Two strictly correlated electrons in a dot of 9 squares

In the continuous plane, the density ρ is constant on unit squares, listed with their lowest corners: A (1,0) 0.15, B (0,1) 0.35, C (1,1) 0.25, D (2,1) 0.2, E (0,2) 0.2, F (1,2) 0.25, G (2,2) 0.4, H (0,4) 0.1, J (2,4) 0.1. Pairs at distance d repel with w = 1/d. V is the least mean repulsion of any plan, a joint distribution of the 2 positions with density ρ.

Bounds on V are rounded outwards (lower ones down, upper ones up). Gaps come from the printed numbers.

With ∫rρ = (3.05, 4.3) and ∫r²ρ ≈ 17.53, the mean d² of a pair is at most about 2(17.53 − 27.79/2) = 7.27, which would need a fixed centre of mass. As w is falling and convex in d², V ≥ 0.370.

A plan on cell centres becomes a continuous one, with the same distances, when all particles slide together across their cells. This one gives V ≤ 0.471:
probability | cells | d² | repulsion, rounded
0.15 | AF | 4 | 0.500
0.05 | BF | 2 | 0.707
0.3 | BG | 5 | 0.447
0.05 | CG | 2 | 0.707
0.1 | CH | 10 | 0.316
0.1 | CJ | 10 | 0.316
0.15 | DE | 5 | 0.447
0.05 | DF | 2 | 0.707
0.05 | EG | 4 | 0.500

For a lower bound, take any plan and round each coordinate up or down at random, independently and without bias, to a mesh of spacing h. That adds a variance of h²/6 on average, so if w″ ≤ κ the repulsion rises by at most κh²/6 for each pair and axis, or κh²/3 in all. Lowering 1/d to (3c² − d²)/(2c³) for d < c makes κ = 2/c³. Whatever the plan, each cell's weight goes equally to its corners, giving node occupations m. So for any potential u on the nodes, the rounded plan costs at least the mesh bound, Σmu + min(repulsion − Σu), minimized over all their configurations. For h = 1 and c = 2.4, with an optimal u rounded:
y = 0, x = 1, 2: m = 0.0375, 0.0375; u = 0.113, 0.12
y = 1, x = 0, 1, 2, 3: m = 0.0875, 0.1875, 0.15, 0.05; u = 0.15, 0.24, 0.248, 0.157
y = 2, x = 0, 1, 2, 3: m = 0.1375, 0.2625, 0.275, 0.15; u = 0.167, 0.311, 0.322, 0.211
y = 3, x = 0, 1, 2, 3: m = 0.05, 0.1125, 0.1625, 0.1; u = 0.15, 0.24, 0.248, 0.157
y = 4, x = 0, 1, 2, 3: m = 0.025, 0.025, 0.025, 0.025; u = 0.074, 0.113, 0.12, 0.081
y = 5, x = 0, 1, 2, 3: m = 0.025, 0.025, 0.025, 0.025; u = 0, 0.039, 0.046, 0.01
Rounded down, Σmu is 0.4392 and the minimum is −0.0448, with particles at (1, 0) and (2, 3).

Finer meshes, with upper bounds from sliding plans across cells of side h (the best of which stands for V in gap/V), give
h | nodes | c | mesh bound | κh²/3, rounded up | V ≥ | V ≤ | gap/V | time
1 | 22 | 2.4 | 0.394 | 0.049 | 0.345 | 0.471 | 29% | 0.02 s
1/2 | 59 | 2.2 | 0.417 | 0.016 | 0.401 | 0.440 | 9.1% | 0.03 s
1/3 | 114 | 2.2 | 0.4201 | 0.0070 | 0.4131 | 0.4329 | 4.6% | 0.04 s
1/4 | 187 | 2.1 | 0.4238 | 0.0045 | 0.4193 | 0.4306 | 2.6% | 0.09 s
1/6 | 387 | 2.1 | 0.4248 | 0.0020 | 0.4228 | 0.4292 | 1.5% | 0.2 s
1/8 | 659 | 2.1 | 0.4251 | 0.0012 | 0.4239 | 0.4287 | 1.1% | 0.8 s

Averages over the finest plan (uncertified):
one electron in | its partner's position | distance
A, around (1.5, 0.5) | (1.6, 2.6) | 2.2
B, around (0.5, 1.5) | (2.5, 2.4) | 2.2
C, around (1.5, 1.5) | (1.6, 3.9) | 2.7
D, around (2.5, 1.5) | (0.6, 2.5) | 2.2
E, around (0.5, 2.5) | (2.4, 1.6) | 2.2
F, around (1.5, 2.5) | (1.6, 1.3) | 2.3
G, around (2.5, 2.5) | (0.6, 1.5) | 2.2
H, around (0.5, 4.5) | (1.7, 1.7) | 3.1
J, around (2.5, 4.5) | (1.4, 1.7) | 3.1